One hole at infinite repulsion on a graph of seven sites and eight bonds

Six electrons, at most one to a site, move with the hopping T for each spin, whose one-particle matrix is also called T. For this Hamiltonian H, enclose the lowest eigenvalue E₀, and compare it with the fully polarized states, for
  (a) T = (2c₁†c₂ + 3c₁†c₃ + 2c₂†c₄ + c₃†c₄ + 3c₃†c₅ + c₄†c₆ + 2c₅†c₆ + 2c₆†c₇ + h.c.)
  (b) T = (c₁†c₂ + 2c₁†c₃ + c₂†c₄ + c₃†c₄ + c₃†c₅ + 2c₄†c₆ + c₅†c₆ + 2c₆†c₇ + h.c.)
  (c) T = (3c₁†c₂ + c₁†c₃ + 2c₂†c₄ + 3c₃†c₄ + 3c₃†c₅ + 3c₄†c₆ + 3c₅†c₆ + c₆†c₇ + h.c.)
  (d) T = (3c₁†c₂ + c₁†c₃ + c₂†c₄ + 3c₃†c₄ + 3c₃†c₅ + c₄†c₆ + 3c₅†c₆ + 3c₆†c₇ + h.c.)

Bounds are rounded outwards (lower ones down, upper ones up). Percentages come from the rounded numbers as printed.

(a) Split a state by the hole's site. Each hop maps one part unitarily onto another, so by Cauchy–Schwarz the energy is at least that of one particle whose amplitudes are the parts' norms, with every hopping negative (Nagaoka). For a positive vector, the least ratio of image to vector bounds that matrix from below. The negative hoppings map (14, 9, 18, 9, 14, 9, 4) to (−72, −46, −93, −45, −72, −45, −18), so E₀ ≥ −31/6 ≥ −5.1667.

Among polarized electrons the hole moves with −T. Here −T already has only negative hoppings, so a polarized state is a ground state. The amplitudes (3, 2, 4, 2, 3, 2, 1) go to (−16, −10, −20, −10, −16, −10, −4), and ⟨H⟩ = −240/47 ≤ −5.1063.

Hence −5.1667 ≤ E₀ ≤ −5.1063, a gap of 1.2% of the trial energy's depth below the spectrum's mean (at 0). Numerically (uncertified) E₀ ≈ −5.1168, so the lower bound has 83% of the slack.

(b) The negative hoppings map (12, 10, 16, 20, 11, 22, 13) to (−42, −32, −55, −70, −38, −77, −44), so E₀ ≥ −7/2 = −3.5.

Here −T already has only negative hoppings, so a polarized state is a ground state. The amplitudes (4, 3, 5, 6, 3, 7, 4) go to (−13, −10, −17, −22, −12, −23, −14), and ⟨H⟩ = −552/160 = −3.45.

Hence −3.5 ≤ E₀ ≤ −3.45, a gap of 1.4% of the trial energy's depth below the spectrum's mean (at 0). Numerically E₀ ≈ −3.4590, so the lower bound has 82% of the slack.

(c) The negative hoppings map (10, 13, 23, 25, 21, 22, 4) to (−62, −80, −148, −161, −135, −142, −22), so E₀ ≥ −71/11 ≥ −6.4546.

Here −T already has only negative hoppings, so a polarized state is a ground state. The amplitudes (3, 4, 7, 8, 7, 7, 1) go to (−19, −25, −48, −50, −42, −46, −7), and ⟨H⟩ = −1516/237 ≤ −6.3966.

Hence −6.4546 ≤ E₀ ≤ −6.3966, a gap of 0.91% of the trial energy's depth below the spectrum's mean (at 0). Numerically E₀ ≈ −6.4054, so the lower bound has 85% of the slack.

(d) The negative hoppings map (8, 7, 21, 16, 21, 19, 10) to (−42, −40, −119, −89, −120, −109, −57), so E₀ ≥ −109/19 ≥ −5.7369.

Here −T already has only negative hoppings, so a polarized state is a ground state. The amplitudes (3, 3, 9, 7, 9, 8, 4) go to (−18, −16, −51, −38, −51, −46, −24), and ⟨H⟩ = −1750/309 ≤ −5.6634.

Hence −5.7369 ≤ E₀ ≤ −5.6634, a gap of 1.3% of the trial energy's depth below the spectrum's mean (at 0). Numerically E₀ ≈ −5.6685, so the lower bound has 93% of the slack.